Is there a gap in a four-state chain with the moves 12 ↔ 21 ↔ 30 and 13 ↔ 31?

Each site of an infinite chain has the states |0⟩, |1⟩, |2⟩, |3⟩, and H = Σhᵢ, where hᵢ acts on 2 consecutive sites as P₁ + P₂ + P₃, with orthogonal projectors on
P₁: 2|12⟩ − |21⟩ + 2|30⟩
P₂: 2|13⟩ − |31⟩
P₃: the span of |03⟩, |23⟩
Bound Δ, the infimum of the positive spectrum over all finite defects and domain walls between zero-energy states.

All bounds are rounded outwards (lower ones down, upper ones up). The percentage width comes from the printed bounds, as does the percentage after “at least”, which is rounded down.

The moves conserve the counts N(1) − N(2) and N(1) + N(3). Up to period 3, the repeating patterns on which no term acts are 0, 1, 2, 3, 01, 02, 001, 002, 011 and 022.

Upper bounds. H maps a finite defect in such patterns only to other shapes and positions of it, and any positive level among these is at least Δ (z is the Bloch phase per step, tried at ±1). A search of hundreds of defects for low levels gave these examples:
- …000 3 000…, …000 12 000… and …000 21 000… form a closed class, which stays in place. On it 9H = [[13,4,−2], [4,4,−2], [−2,−2,1]]. Here there is 1 zero mode, and the next level is 1/3.
- …111 3 111… only hops, in steps of 1. On it 5H = 5 − 2z − 2z⁻¹. At z = 1 this is 1/5.
- …222 1 222… and …222 30 222… form a closed class, which travels in steps of 1. On it 9H = [[5−2z−2z⁻¹,−2+4z⁻¹], [−2+4z,13]]. At z = 1 the lowest level is (7 − 2√10)/9 ≤ 0.07505.
- …111 2 111… reaches more than 1000 shapes. Keeping 3, 10, 40, 200, 1000 of them, always adding the narrowest neighbour (widths up to 3, 10, 40, 200, 1000), and minimizing ⟨H²⟩/⟨H⟩, which ignores zero modes, gives Δ ≤ 0.0795, 0.0597600, 0.0597553, 0.0597553, 0.0597553, the last at z = 1.

On 3 sites, h₁+h₂ splits the strings on which it acts into connected classes. Those with the lowest nonzero levels are:
012 021 030: [[4,−2,4], [−2,1,−2], [4,−2,13]]/9, eigenvalues 0, 1/3, 5/3
013 031: [[4,−2], [−2,6]]/5, characteristic polynomial 5x² − 10x + 4, eigenvalues (5 − √5)/5, (5 + √5)/5
112 121 130 211 301 310: [[20,−10,20,0,0,0], [−10,25,−10,−10,20,0], [20,−10,56,0,0,−18], [0,−10,0,5,−10,0], [0,20,0,−10,20,0], [0,0,−18,0,0,9]]/45, characteristic polynomial x³(x − 1)(405x² − 810x + 241), eigenvalues 0 (×3), (45 − 2√205)/45, 1, (45 + 2√205)/45
113 131 311 (and 1 more with this spectrum): [[4,−2,0], [−2,5,−2], [0,−2,1]]/5, eigenvalues 0, 3/5, 7/5
122 212 221 230 302: [[4,−2,0,0,4], [−2,5,−2,4,−2], [0,−2,1,−2,0], [0,4,−2,13,0], [4,−2,0,0,4]]/9, characteristic polynomial x²(x − 1)(81x² − 162x + 41), eigenvalues 0 (×2), (9 − 2√10)/9, 1, (9 + 2√10)/9
123 213 231 303: [[65,−10,0,20], [−10,41,−18,−10], [0,−18,54,0], [20,−10,0,65]]/45, characteristic polynomial (x − 1)(x − 2)(45x² − 90x + 37), eigenvalues (15 − 2√10)/15, 1, (15 + 2√10)/15, 2

A short certificate, checked exactly, is M = {h₁,h₂} + ΣᵢΣ_P aᵢ(P) Pᵢ ≥ 0, where h = ΣP:
projector | a₁, a₂ | 1 − Σa
P₁ | 0.22, 0.722 | 0.058
P₂ | 0.718, 0.224 | 0.058
P₃ | 0.94, 0.002 | 0.058
The anticommutators have total weight 1 at distance 1, as in H², and farther terms commute and have products ≥ 0. So the translates of M add up to at most H² − 0.058H, and Δ ≥ 0.058.

Lower bounds. Let εₘ be the least nonzero level of m consecutive terms with open ends. Terms more than 1 apart commute, so their products are ≥ 0, and ‖h‖ ≤ 1. Squaring the block and adding its translates, as Knabe did, then gives Δ ≥ (mεₘ − 1)/(m − 1), which no length below makes positive. More flexibly, a semidefinite program makes Σᵢⱼhᵢhⱼ/(m − |i − j|) − γΣhᵢ/m + Y⊗1 − 1⊗Y ≥ 0 on the block, where Y acts on the excited states of m − 1 terms, within each class of strings that they connect. Over all translates Y cancels and only distant products are missing, so H² ≥ γH and Δ ≥ γ.
m | largest matrix | εₘ ≥ | in the class of | unknowns in Y | γ | seconds
2 | 6 | 0.2972 | 122 | 4 | 0.059727 | 0.04
3 | 15 | 0.1802 | 1122 | 48 | 0.0597552 | 0.2
4 | 35 | 0.1307 | 11122 | – | not run | 0.06
5 | 84 | 0.1059 | 111122 | – | not run | 0.2

What mattered at m = 3. Each version of that inequality is limited by a worst block state (uncertified), whose products at distance 0, 1, … add up to about the best γ, in units of its energy. With Y = 0 it has 25, 50, 25% of its energy on successive terms, whereas Y forces equal shares.
version | % of its energy in the leading parts of h | products by distance | γ
Y = 0 | P₁: 52, P₃: 26, P₂: 22 | 1.000, −1.230, ≈0 | none
no products beyond distance 1 | P₂: 50, P₁: 50 | 1.0000, −0.9402 | 0.0597552
full | P₂: 50, P₁: 50 | 1.0000, −0.9402, ≈0 | 0.0597552

So 0.0597552 ≤ Δ ≤ 0.0597553, a width of under 0.001% of the upper bound. The level ε₅ exceeds Δ by at least 77%.